Quantum bond vibrations in calicene, C₈H₆

In a Su–Schrieffer–Heeger model without Coulomb terms, 8 π electrons in all, each of spin ½, move on 8 carbon atoms, bonded along 1–2–3–4–5–6–7–8–4, 1–3. The one-electron matrix h has −t on each of the 9 bonds, and each t is the coordinate of its own untruncated oscillator, with the potential (t − 1)²/κ and the quantum ω. In units of an unstrained bond's hopping, κ = 0.4 and ω = 0.1. Enclose the ground energy E, counted from the free oscillators' zero-point energy.

Bounds are rounded outwards (lower ones down, upper ones up), and both terms of a bond's energy are rounded so as to lower it. The tables' gaps come from the printed numbers.

At t = 1, det(x + h) = (x + 1)(x² + x − 1)(x⁵ − 2x⁴ − 5x³ + 9x² + 4x − 5). The occupied Hückel levels are −2.359, −1.816, −0.677, −0.618, which before rounding give −10.939. A Lewis structure that doubles 1–2, 3–4, 5–6, 7–8, at t = 1.4, gives E ≤ −4·2.4 = −9.6.

At any geometry the electrons' energy is at least −tr|X|, with X = h − μ, and tr|X| ≤ tr(A + XA⁻¹X)/2 for every matrix A > 0. That is quadratic in the t's, so H lies above a set of softened harmonic oscillators. For μ = 0 and a diagonal A, each atom adds −A/2. A bond gains −ct², with c the mean of 1/A on its two atoms, and its ground energy is −c/(1 − κc) + (ω/2)(√(1 − κc) − 1).
A = 1.9, as in McClelland's bound, gives E ≥ −8·0.95 − 9(0.6667 + 0.0056) = −13.6507. Better, take A = 1.8 on the six atoms with two bonds and 2.2 on the two atoms with three bonds:
four bonds of type 2–2: c = 5/9, 1 − κc = 7/9, energy −0.7143 − 0.006
four bonds of type 2–3: c = 50/99, 1 − κc = 79/99, energy −0.633 − 0.0054
one bond of type 3–3: c = 5/11, 1 − κc = 9/11, energy −0.5556 − 0.0048
So E ≥ −(6·1.8 + 2·2.2)/2 − 4·0.7203 − 4·0.6384 − 1·0.5604 = −13.5952.

From above, relaxing the bonds to t = 1 + κp, with p the bond order, moves the levels to −2.91, −2.29, −0.82, −0.80, at an elastic cost of 1.355. From the unrounded levels, that determinant gives E ≤ −12.292, and mixing in states with one phonon and one electron–hole pair gives E ≤ −12.309 (10 ms). The unrounded levels' HOMO–LUMO gap goes from 1.489 to 1.885. The tables give upper minus lower bound relative to the upper bound's gain over Hückel, here 1.370. The choice A = |X|, with μ at the Fermi level, makes the inequality exact at one geometry. At the relaxed one its diagonal is 1.61, 1.61, 1.91, 1.94, 1.62, 1.67, 1.67, 1.62. The first two rows are worked above, and each later bound is a separate certificate with a full matrix A.
A | E ≥ | gap
a number | −13.6507 | 98%
by number of bonds | −13.5952 | 94%
|X| with every t ≈ 1.24 | −12.371 | 4.5%
|X| at the relaxed geometry | −12.363 | 3.9%
optimized (40 ms) | −12.362 | 3.9%

At the relaxed geometry the comparison potential touches the true one and is convex, so for classical nuclei that geometry is the global minimum (to 10⁻⁶ in energy). The optimized A leaves frequencies of 0.80, 0.81, 0.82, 0.83, 0.84, 0.86, 0.87, 0.89, 0.90 times ω. Against the determinant it loses 0.070, 0.51% of that in the potential's minimum and 99.49% in zero-point energy, while the phonon admixture gains 0.017. Uncertified:
bonds | Hückel p | relaxed t | mean t in the lower bound
1–2 | 0.72 | 1.29 | 1.29
1–3, 2–3 | 0.58 | 1.23 | 1.23
3–4 | 0.44 | 1.17 | 1.17
4–5, 4–8 | 0.57 | 1.23 | 1.23
5–6, 7–8 | 0.69 | 1.28 | 1.28
6–7 | 0.61 | 1.24 | 1.24

one change | range of relaxed t | E ≥, relaxed A | E ≥, optimized A | E ≤ | gap
ω = 0.03 | as above | −12.314 | −12.314 | −12.297 | 1.3%
ω = 0.3 | as above | −12.502 | −12.499 | −12.339 | 11%
ω = 0.5 | as above | −12.641 | −12.632 | −12.365 | 19%
ω = 1 | as above | −12.989 | −12.957 | −12.417 | 37%
κ = 0.1 | 1.04 to 1.07 | −11.297 | −11.297 | −11.282 | 4.4%
κ = 0.2 | 1.09 to 1.14 | −11.653 | −11.653 | −11.624 | 4.2%
κ = 0.3 | 1.13 to 1.22 | −12.008 | −12.008 | −11.967 | 4.0%
κ = 1.2 | 1.52 to 1.88 | −15.178 | −15.176 | −15.042 | 3.3%
κ = 1.5 | 1.64 to 2.10 | −16.230 | −16.226 | −16.066 | 3.1%